A one-dimensional mixture of four Bose gases with contact repulsion

Spinless particles fill an infinite line, with ħ = 1, total density 1 and pair potentials λc δ(x − x′). We bound the ground-state energy per particle, E, at λ = 0.02, 0.2, 1 and 10.

Species | Density | Mass | c with A | c with B | c with C | c with D
A (boson) | 0.2 | 1 | 8 | 2 | 4 | 0
B (boson) | 0.2 | 1 | 2 | 2 | 1 | 0
C (boson) | 0.3 | 1 | 4 | 1 | 4 | 6
D (boson) | 0.3 | 1 | 0 | 0 | 6 | 8

Bounds on E and e(γ) are rounded outwards (lower ones down, upper ones up). Gaps come from the printed numbers.

A Lieb–Liniger gas of density n, inverse mass μ and coupling g has the energy density μn³e(γ)/2, with γ = g/(μn). Here e rises from γ at weak coupling to π²/3, and is enclosed from its integral equation, at the unrounded γ. The lowest state of any symmetry is bosonic, so this is a lower bound for any set of species that share μ and g. Split H into such pieces, where the μ's of those that hold a species add to at most its 1/mass, and the g's of those that hold a pair to at most its λc. The pieces' energies add to a lower bound.

λ | Piece | n | μ | g | γ | e(γ) ≥ | Energy
0.02 | ABC | 0.7 | 0.34 | 0.02 | 0.0840 | 0.07415 | 0.00432
0.02 | AB | 0.4 | 0.18 | 0.02 | 0.278 | 0.2206 | 0.00127
0.02 | CD | 0.6 | 0.57 | 0.06 | 0.175 | 0.1462 | 0.00900
0.02 | A | 0.2 | 0.48 | 0.12 | 1.25 | 0.7557 | 0.00145
0.02 | D | 0.3 | 0.43 | 0.1 | 0.775 | 0.5238 | 0.00304
So E ≥ 0.0190. Unused coupling: AC 0.06, CD 0.06.
0.2 | ABC | 0.7 | 0.37 | 0.2 | 0.772 | 0.5222 | 0.0331
0.2 | AB | 0.4 | 0.3 | 0.2 | 1.67 | 0.9283 | 0.0089
0.2 | CD | 0.6 | 0.63 | 0.6 | 1.59 | 0.8973 | 0.0611
0.2 | A | 0.2 | 0.33 | 1.2 | 18.2 | 2.676 | 0.0035
0.2 | D | 0.3 | 0.37 | 1 | 9.01 | 2.235 | 0.0112
So E ≥ 0.117. Unused coupling: AC 0.6, CD 0.6.
1 | ABC | 0.7 | 0.36 | 1 | 3.97 | 1.577 | 0.0974
1 | AB | 0.4 | 0.64 | 1 | 3.91 | 1.564 | 0.0320
1 | CD | 0.6 | 0.64 | 3 | 7.81 | 2.128 | 0.1471
1 | D | 0.3 | 0.36 | 5 | 46.3 | 3.023 | 0.0147
So E ≥ 0.291. Unused coupling: AA 6, AC 3, CD 3.
10 | ABC | 0.7 | 0.68 | 10 | 21.0 | 2.747 | 0.3204
10 | AB | 0.4 | 0.315 | 10 | 79.4 | 3.130 | 0.0316
10 | CD | 0.6 | 0.315 | 30 | 159 | 3.208 | 0.1091
10 | A | 0.2 | 0.005 | 60 | 60000 | 3.288 | 0.0001
10 | D | 0.3 | 0.685 | 50 | 243 | 3.236 | 0.0299
So E ≥ 0.491. Unused coupling: AC 30, CD 30.

From above, a group of species shares one Lieb–Liniger wavefunction, with μ averaged over its particles and g over its pairs. Groups that overlap are independent, and add the mean field λc n n′ for each two of their species. Separate domains divide the line; n is then the density inside one, and its energy is weighted by its share.

λ | Group | Domain (share) | n | μ | g | γ | e(γ) ≤ | Energy
0.02 | A | 1 (0.65) | 4/13 | 1 | 0.16 | 0.520 | 0.3783 | 0.00358
0.02 | B | 1 (0.65) | 4/13 | 1 | 0.04 | 0.130 | 0.1113 | 0.00105
0.02 | D | 1 (0.65) | 6/13 | 1 | 0.16 | 0.347 | 0.2678 | 0.00856
0.02 | C | 2 (0.35) | 6/7 | 1 | 0.08 | 0.0933 | 0.08180 | 0.00901
Mean field adds 0.00246, so E ≤ 0.0247.
0.2 | A | 1 (0.63) | 20/63 | 1 | 1.6 | 5.04 | 1.776 | 0.0179
0.2 | B | 1 (0.63) | 20/63 | 1 | 0.4 | 1.26 | 0.7604 | 0.0077
0.2 | D | 1 (0.63) | 10/21 | 1 | 1.6 | 3.36 | 1.443 | 0.0491
0.2 | C | 2 (0.37) | 30/37 | 1 | 0.8 | 0.987 | 0.6327 | 0.0624
Mean field adds 0.0254, so E ≤ 0.163.
1 | AB | 1 (0.62) | 20/31 | 1 | 3.5 | 5.43 | 1.837 | 0.1529
1 | D | 1 (0.62) | 15/31 | 1 | 8 | 16.5 | 2.627 | 0.0923
1 | C | 2 (0.38) | 15/19 | 1 | 4 | 5.07 | 1.780 | 0.1664
So E ≤ 0.412.
10 | AB | 1 (0.6) | 2/3 | 1 | 35 | 52.5 | 3.054 | 0.2715
10 | D | 1 (0.6) | 0.5 | 1 | 80 | 160 | 3.210 | 0.1204
10 | C | 2 (0.4) | 0.75 | 1 | 40 | 53.3 | 3.057 | 0.2579
So E ≤ 0.650.

Method | λ = 0.02 | λ = 0.2 | λ = 1 | λ = 10
E ≥, pieces of one species (0.03 s per λ) | 0.0108 | 0.054 | 0.093 | 0.112
E ≥, pieces of up to two species (0.08 s) | 0.0183 | 0.109 | 0.272 | 0.432
E ≥, pieces of up to three species (0.09 s) | 0.0190 | 0.117 | 0.291 | 0.491
E ≥, pieces of up to four species (0.09 s) | 0.0190 | 0.117 | 0.291 | 0.491
E ≤, all independent | 0.0293 | 0.239 | 1.014 | 9.313
E ≤, one group | 0.0298 | 0.232 | 0.717 | 1.465
E ≤, all apart | 0.0452 | 0.319 | 0.849 | 1.501
E ≤, best grouping | 0.0247 | 0.163 | 0.412 | 0.650
best gap/upper bound | 23% | 28% | 29% | 24%